Band minimum with Rashba spin–orbit coupling and a Zeeman term, in a centred rectangular lattice with plane group c2mm

A spin-½ particle in the infinite plane has H = p² + 0.6 p₁σy − 0.6 p₂σx + 0.1 σz + V, where p₁ and p₂ are the components of −i∇ along ∇x and across it (on the side of ∇y), and

V = 2 C₁ + C₂
C₁ = cos x cos y
C₂ = cos 2x cos 2y

The coordinates are the phases bᵢ·r of the conventional cell's reciprocal basis, so ∇² = ∂x² + 0.5∂y², with energies in units of ħ²b₁²/2m. Reciprocal vectors G = (h, j) have integer entries with h + j even, and |G|² = h² + 0.5j². Bound its least energy E₁ over all Bloch vectors.

Bounds are rounded outwards (lower ones down, upper ones up), and squared distances are rounded up. Percentages come from the printed numbers.

Term by term V ≥ −(2×1 + 1×1) = −3, and subdividing the cell proves V ≥ v = −1.51. First bound E₀, the least energy of p² + V, whose eigenfunction is positive and so fully symmetric.

function | t = p² | mean square
f₁ = 1 | 0 | 1
f₂ = cos x cos y | 1.5 | 1/4
f₃ = cos 2y | 2 | 1/2
f₄ = cos 2x | 4 | 1/2
f₅ = cos x cos 3y | 5.5 | 1/4
f₆ = cos 2x cos 2y | 6 | 1/4
f₇ = cos 3x cos y | 9.5 | 1/4
f₈ = cos 3x cos 3y | 13.5 | 1/4

C₁f₁ = f₂
C₂f₁ = f₆
Vf₁ = 2 f₂ + f₆
C₁f₂ = (1/4) f₁ + (1/4) f₃ + (1/4) f₄ + (1/4) f₆
C₂f₂ = (1/4) f₂ + (1/4) f₅ + (1/4) f₇ + (1/4) f₈
Vf₂ = 0.5 f₁ + 0.25 f₂ + 0.5 f₃ + 0.5 f₄ + 0.25 f₅ + 0.5 f₆ + 0.25 f₇ + 0.25 f₈

Orthogonal to f₁ and f₂, p² + V ≥ t + v ≥ 2 − 1.51 = 0.49. So E = −0.598 is a lower bound if the Schur complement of p² + V − E on f₁ and f₂ is nonnegative. Each other function lowers that by at most the product of its couplings over t + v − E, which leaves [[a, b], [b, c]], with
a = 0.598 − 0.25/5.088 ≥ 0.5488
c = 0.587 − 0.125/1.088 − 0.125/3.088 − 0.015625/4.588 − 0.0625/5.088 − 0.015625/8.588 − 0.015625/12.588 ≥ 0.4128
|b| = |0.5 − 0.125/5.088| ≤ 0.4755
As a > 0 and ac ≥ b², E₀ ≥ −0.598. From above, f₁ + u f₂ has energy (u + 0.4375 u²)/(1 + 0.25 u²), and u = −0.91 gives E₀ ≤ −0.453. More functions give −0.5147 ≤ E₀ ≤ −0.5146.

Without V the least energy is min [p² − √(0.36 p² + 0.01)] = −53/450, so E₁ ≥ −1.628. Multiplying the minimizing spinor plane wave by that eigenfunction gives E₁ ≤ E₀ − 53/450 ≤ −0.632. Completing squares, H = (p₁ + 0.3σy)² + (p₂ − 0.3σx)² − 0.18 + 0.1σz + V. A gauge field, even a matrix one, can't bring the kinetic energy below that of the spinor's modulus, so this diamagnetic inequality gives E₁ ≥ E₀ − 0.18 − 0.1 ≥ −0.795. Or give a share s of p² to the spin terms and the rest to V, and add the two parts' least energies. These rows include the best of s = 0.1, 0.2, …, 0.9:

s | spin part ≥ | lattice part ≥ | E₁ ≥
0.2 | −0.456 | −0.591 | −1.047
0.4 | −0.237 | −0.689 | −0.926
0.6 | −0.167 | −0.816 | −0.983

V's symmetries, with the spin turned to match and time reversed for each reflection, leave 1/4 of the zone, a quadrilateral with corners Γ = (0, 0), (0, 1), (3/4, 0) and (1/4, 1). Keep 86 spinor waves, and use H ≥ p² − 0.6 |p| − 1.61 on the rest, with |p| ≥ |G| − max |k|, in a Schur complement at energy 0.6, to get a lower matrix. Cut the domain into cells, and let μ be the lower matrix's least eigenvalue at k, which is at most the lowest band there. For any point c, μ − |k − c|² is concave in k, so its least value at the corners bounds the whole cell. With rounded entries, eight triangles give E₁ ≥ −0.779:

corners | μ there | c | squared distance to c | least difference
Γ, (0, 1/2), (1/8, 1/2) | −0.692, −0.691, −0.689 | (0.05, 0.25) | 0.034, 0.034, 0.037 | −0.726
Γ, (1/4, 1/4), (1/8, 1/2) | −0.692, −0.692, −0.689 | (0.07, 0.24) | 0.034, 0.033, 0.037 | −0.726
Γ, (3/8, 0), (1/2, 1/2) | −0.692, −0.690, −0.673 | (0.24, 0.24) | 0.087, 0.048, 0.102 | −0.779
(0, 1/2), (0, 1), (1/8, 1/2) | −0.691, −0.652, −0.689 | (0.05, 0.67) | 0.017, 0.057, 0.021 | −0.710
(1/8, 1/2), (0, 1), (1/4, 1) | −0.689, −0.652, −0.661 | (0.14, 0.72) | 0.025, 0.059, 0.052 | −0.714
(1/8, 1/2), (1/2, 1/2), (1/4, 1) | −0.689, −0.673, −0.661 | (0.29, 0.64) | 0.038, 0.054, 0.067 | −0.728
(1/4, 1/4), (1/2, 1/2), (1/8, 1/2) | −0.692, −0.673, −0.689 | (0.29, 0.47) | 0.026, 0.045, 0.028 | −0.718
(3/8, 0), (3/4, 0), (1/2, 1/2) | −0.690, −0.661, −0.673 | (0.52, 0.17) | 0.036, 0.068, 0.055 | −0.729

Ritz's value at (0, 5/16), found by the bisection below, gives E₁ ≤ −0.695022. The slack is the distance to the best upper bound, as a share of E₀ − E₁ ≈ 0.180. Now bisect the worst cell repeatedly, each half keeping its parent's bound if that is better. Here the corner values and distances aren't rounded.

method | E₁ ≥ | slack | time
diamagnetic | −0.795 | 56% | –
sharing, s = 0.4 | −0.926 | 128% | –
two triangles | −0.881 | 103% | 16 ms
eight triangles | −0.777 | 46% | 86 ms
30 triangles | −0.7050 | 5.5% | 0.3 s
120 triangles | −0.69521 | 0.10% | 1.2 s
500 triangles | −0.695030 | 0.0044% | 4.0 s

So −0.695030 ≤ E₁ ≤ −0.695022. At Γ the band is at least −0.6920, so the minimum isn't there. The spin terms gain between 1.53 and 1.54 times what they do without V. At other couplings:

spin–orbit terms times | E₀ − E₁ | without V | a near-best k
0.5 | [0.118, 0.119] | 0.100 | (0, 0)
1 | [0.180, 0.181] | 0.118 | (0, 0.31)
1.5 | [0.342, 0.344] | 0.215 | (0.25, 1.00)